Ground-state energy in 24 dimensions of jellium with the Riesz repulsion 1/r²²

Identical classical particles lie in 24 dimensions at mean density 1, with the pair energy v(r) = 1/r²². A uniform neutralizing background removes the k = 0 Fourier component. Bound e₀, the infimum of the energy per particle e over all periodic configurations, with any cell and any number of particles in it.

Bounds are rounded outwards (lower ones down, upper ones up). Gaps come from the printed bounds.

The potential is a mixture of Gaussians, v = ∫ exp(−τr²) dμ with dμ = τ¹⁰ dτ/Γ(11). Each is positive and has a positive transform, so it contributes at least the larger of 0 and [(π/τ)¹² − 1]/2, before the background is subtracted. So split v at τ = π into the narrow part s = Γ(11, πr²)/(Γ(11) r²²) and the wide part w, with ŵ(k) = ∫₀^π (π/τ)¹² exp(−π²k²/τ) dμ. Poisson summation gives
e = b + ½ Σ n s(r) + ½ Σ m ŵ(k),
where n is the mean number of partners at distance r, m ≥ 0 is the Bragg intensity at |k| > 0 (1 for each reciprocal vector of a lattice), and transforms use exp(−2πik·x). Both sums are nonnegative, as in Onsager's argument, so e₀ ≥ b = [−ŝ(0) − w(0)]/2 ≈ (−0.08107474 − 0.00737043)/2, which rounds down to −0.04422259. Here v obeys Newton's theorem, so charges can be smeared over balls of unit volume instead. Their radius is a = 1.297495, and Lieb and Narnhofer's bound is −(144/13)/a²² ≥ −0.03599.

Crystals, with both sums taken over all shells and their tails bounded:
crystal | first two r (n) | ½ Σ n s | first two k (m) | ½ Σ m ŵ | e, at most
Leech | 2 (196560), 2.449 (1.68×10⁷) | 0.0072836 | 2 (196560), 2.449 (1.68×10⁷) | 0.0024541 | −0.0344848
D₂₄⁺ | 1.414 (1104), 2 (170064) | 0.26095965 | 1.414 (1104), 2 (170064) | 0.01546113 | 0.2321982
D₂₄ | 1.374 (1104), 1.943 (170064) | 0.5031863 | 1.029 (48), 1.456 (1104) | 0.0337978 | 0.4927616
D₂₄* | 1.029 (48), 1.456 (1104) | 12.85403450 | 1.374 (1104), 1.943 (170064) | 0.02454147 | 12.8343534
ℤ²⁴ | 1 (48), 1.414 (1104) | 24.28164306 | 1 (48), 1.414 (1104) | 0.04827880 | 24.2856993

The sums can't both be small. For any radial Schwartz function g, Σ n g(r) − Σ m ĝ(k) = ĝ(0) − g(0), so g ≤ s and ĝ ≥ −ŵ give Cohn and Kumar's bound e₀ ≥ b + [ĝ(0) − g(0)]/2. One shell, the same in r and k, satisfies this identity for every cubic in x = πr² times e⁻ˣ if x² − 21x + 91 = 0 and n = m = eˣ/((1/6)x − 1). The larger root is x = 14.89, so r = 2.1769 and n = 1972000. A cubic can thus gain at most (1972000/2)(4.583×10⁻⁹ + 1.864×10⁻⁹), which rounds up to 0.00636. With x = πr² and y = πk², the transform takes x, x², x³ times e⁻ˣ to 12 − y, 156 − 26y + y², 2184 − 546y + 42y² − y³ times e⁻ʸ. So
g = (−0.00085 + (1.44×10⁻⁵)x + 0.000332x² − (1.81×10⁻⁵)x³) e⁻ˣ has
ĝ = (0.0115844 + 0.0012362y − 0.0004282y² + (1.81×10⁻⁵)y³) e⁻ʸ.
Interval arithmetic proves both inequalities for this pair, which gains 0.0062172: e₀ ≥ −0.0381.

Optimized polynomials, verified in the same way. Gaps are relative to the correlation energy, 0.03448, by which the upper bound undercuts the 0 of uncorrelated particles. The shells (uncertified) are the first with a weight over 0.001 in the relaxed optimum, the cheapest n, m ≥ 0 that obey Poisson's formula to that degree. No configuration need have them.
degree | r (n) | k (m) | lower bound | gap | seconds
3 | 2.177 (1.97×10⁶) | 2.177 (1.97×10⁶) | −0.03787 | 9.8% | 0.07
7 | 2.073 (5.25×10⁵), 2.66 (1.70×10⁸) | 2.073 (5.25×10⁵), 2.66 (1.70×10⁸) | −0.03589 | 4.1% | 0.08
11 | 2.032 (3.07×10⁵), 2.543 (4.85×10⁷) | 2.032 (3.07×10⁵), 2.543 (4.85×10⁷) | −0.035103 | 1.8% | 0.09
19 | 2.007 (216714), 2.471 (2.15×10⁷) | 2.007 (216714), 2.471 (2.15×10⁷) | −0.034625 | 0.41% | 0.2
31 | 2.001 (198798), 2.452 (1.73×10⁷) | 2.001 (198798), 2.452 (1.73×10⁷) | −0.0345261 | 0.12% | 0.3
So −0.0345261 ≤ e₀ ≤ −0.0344848. Cohn, Kumar, Miller, Radchenko and Viazovska proved the Leech lattice optimal for every Gaussian, so it is the true ground state here.

On the Leech crystal, the slack n (s − g)/2 or m (ŵ + ĝ)/2 of the last g is shared as 0.1% at r = 2, 0.3% at r = 2.449, 0.7% at r = 2.828, 0.1% at k = 2, 0.3% at k = 2.449, 0.7% at k = 2.828 and 97.8% farther out.

With the g of degree 31, Σ n (s − g) is at most twice the gap of 4.13×10⁻⁵ in any configuration at least as good as the best crystal here. For r ≤ 1.6, s − g ≥ 1.8×10⁻⁵, so a particle averages at most 4.6 partners there, where an ideal gas has 153. For r ≤ 1.8, s − g ≥ 3.9×10⁻⁷, so a particle averages at most 212 partners there, where an ideal gas has 2600. For 2.1 ≤ r ≤ 2.25, s − g ≥ 4.3×10⁻¹⁰, so a particle averages at most 192094 partners there, where an ideal gas has 440000.